Delsarte–Yudin and Cohn–Woo three-point bounds for 16 axes on ℝP² with the Yukawa repulsion exp(−2.5r)/r

N = 16 undirected axes in ℝ³ act as classical particles. Two at an angle θ have the distance r = sin θ. The energy E sums exp(−2.5r)/r over all 120 pairs, and E₀ is its minimum.

Bounds are rounded outwards (lower ones down, upper ones up). The percentages that pairs and triples leave or close come from the printed bounds.

Write exp(−2.5r)/r as f(t), with t = cos²θ. The zonal polynomials of ℝP² are P₁ = (3t − 1)/2, P₂ = (35t² − 30t + 3)/8, P₃ = (231t³ − 315t² + 105t − 5)/16, P₄ = (6435t⁴ − 12012t³ + 6930t² − 1260t + 35)/128, P₅ = (46189t⁵ − 109395t⁴ + 90090t³ − 30030t² + 3465t − 63)/256, … By the addition theorem, each structure factor S_k = 1 + (1/8) Σ_pairs P_k(t) is a sum of squares. For h = Σ c_k P_k,
E = 128 c₀ − 8 h(1) + Σ_pairs (f − h) + 8 Σ_(k≥1) c_k S_k,
so E₀ ≥ 128 c₀ − 8 h(1) if h ≤ f and c₁, c₂, … ≥ 0.

Where should h touch f? The uniform moments are ⟨t^j⟩ = 1/3, 1/5, 1/7, 1/9, 1/11, … If S₁ to S_m vanished, a particle's 15 partners would have Σ t^j = 16⟨t^j⟩ − 1 = 13/3, 11/5, 9/7, 7/9, 5/11, … up to j = m. Rule m, the Gauss or Radau quadrature for these sums, puts w partners at each root t of a polynomial. As f's derivatives are nonnegative, its Hermite interpolant there is an h ≤ f. Each has c_k ≥ 0, and proves E₀ ≥ 8 Σ w f. The last column is the rule's own 1 + Σ w P_(m+1)(t), which no real configuration can make negative. All entries are calculated from the unrounded t and w.
m | polynomial | t (w) | f(t) | lower bound | S_(m+1)
1 | 45t − 13 | 0.289 (15) | 0.1440 | 17.28 | −4.1
2 | t(65t − 33) | 0 (6.46), 0.508 (8.54) | 0.08208, 0.2466 | 21.08 | −2.4
3 | 175t² − 120t + 9 | 3/35 (9.07), 3/5 (5.93) | 0.09578, 0.3253 | 22.375 | −0.47
4 | t(189t² − 140t + 15) | 0 (2.28), 0.130 (7.15), 0.611 (5.57) | 0.08208, 0.1041, 0.3370 | 22.4736 | 3.5
At m = 5, 231t³ + 315t² − 315t + 25 has a root outside (0, 1). Rule 4 has S₆ = 1.7, S₇ = −1.7, S₈ = 2.0, S₉ = 0.22, S₁₀ = 2.9. Imposing S_k ≥ 0 up to k = 18 gives 22.4880.

For an explicit h of degree 4, round the nodes to 0, 0.1, 0.1, 0.6, 0.6 (doubled where h is tangent). Calculated unrounded and shown to 6 decimals, f's divided differences are
order 0: 0.082085, 0.098369, 0.098369, 0.325305, 0.325305
order 1: 0.162842, 0.184262, 0.453871, 1.04957
order 2: 0.214207, 0.539217, 1.191399
order 3: 0.541683, 1.304364
order 4: 1.271134
h = 0.082085 + 0.162842t + 0.214207t(t − 0.1) + 0.541683t(t − 0.1)² + 1.271134t(t − 0.1)²(t − 0.6)
= 0.082085 + 0.139211t + 0.271118t² − 0.475224t³ + 1.271134t⁴
= 0.25606 + 0.535024 P₁ + 0.340522 P₂ + 0.131433 P₃ + 0.025284 P₄.
Here f − h = t(t − 0.1)²(t − 0.6)² f⁽⁵⁾(ξ)/120 ≥ 0, h(1) = 1.28832 and E₀ ≥ 22.469.

Could real particles follow rule 4? Call its shells A, B, C. The polynomials ℓ_a = Σ ℓ_ak P_k that are 1 on shell a and 0 on the others are 0.4089 + 0.9778 P₁ + 2.88 P₂, 0.0576 − 2.6284 P₁ − 3.6582 P₂, 0.5335 + 1.6506 P₁ + 0.7782 P₂. Sums of their products would be uniform averages, so a pair in shell c, at t, would carry 16 Σ ℓ_ak ℓ_bk P_k(t)/n_k − ℓ_a(1)δ_bc − ℓ_b(1)δ_ac triangles with the other sides a and b, where n_k = 1, 5, 9 counts harmonics. The table uses the unrounded t and ℓ, and takes each triangle on one of its sides.
ab on c | Gram determinant (best signs) | count
AA on A | 1 | −1.858
AB on A | 0.87 | 3.694
AC on A | 0.389 | −0.56
BB on A | 0.74 | −2.078
BC on A | 0.259 | 5.535
CC on A | −0.222 | 0.598
BB on B | 0.704 | 4.853
BC on B | 0.332 | 1.96
CC on B | 0.089 | 1.852
CC on C | 0.122 | 1.952
The count is negative for AA on A, AC on A and BB on A. The count is positive, although a negative determinant forbids the triangle, for CC on A.

For three distinct particles x, y, z let u = x·y, v = x·z, p = y·z − uv and q = (1 − u²)(1 − v²). The zonal polynomials of the azimuths about x become Q₀ = 1, Q₁ = p, Q₂ = 2p² − q, Q₃ = 4p³ − 3pq, Q₄ = 8p⁴ − 8p²q + q², Q₅ = 16p⁵ − 20p³q + 5pq², … Averaged over triples, for i, j of the parity of k, M_k[i, j] = 14⟨u^i v^j Q_k⟩ + ⟨u^(i+j) (1 − u²)^k⟩ is positive semidefinite, by the same addition theorem, and the Gram determinant requires q ≥ p². A semidefinite program adds this up to total degree D, and interval arithmetic verifies its bound.
D | moments | nearest shells t (w) with w > 0.06, uncertified | lower bound | seconds
16 | 63 | …, 0.05 (2.6), 0.09 (3.9), 0.21 (2.5), 0.6 (3.1), 0.63 (2.4) | 22.4938 | 1.5
20 | 107 | …, 0.05 (4.9), 0.16 (4.1), 0.39 (0.3), 0.58 (2.1), 0.63 (3.3) | 22.50726 | 6.2
24 | 168 | 0.04 (3.8), 0.11 (3.7), 0.2 (1.9), 0.56 (1.9), 0.63 (3.8) | 22.509748 | 160

The best of 1000 numerical descents has, numerically, the point group Ih, 2 kinds of site (10 + 6) and the Delaunay coordinations 5 (×6), 6 (×10). Its pairs lie at t = 0.035 (×30), 1/9 (×30), 1/5 (×15), 5/9 (×15), 0.631 (×30), where f = 0.08736, 0.1004, 0.1195, 0.2833, 0.3611 (at the unrounded t). Its verified energy gives 22.509748 ≤ E₀ ≤ 22.510080. Pairs alone leave 0.098% of the upper bound. Triples close 26.3% of that at D = 16, 87.2% at D = 20 and 98.5% at D = 24, leaving 0.0015%. About 100% of that remainder is lost in verifying the solver's answer.

At D = 20 the gain over pairs (uncertified) falls to 26% without M₁, 46% without M₂, 36% without M₃, 90% without M₄ and 84% without M₅. It stays above 95% without any one of q ≥ p² and M₀. These tests don't cover the other constraints. At D = 24, no pair's slack can exceed the gap, so interval bounds on it show that a ground state has every r ≥ 0.55.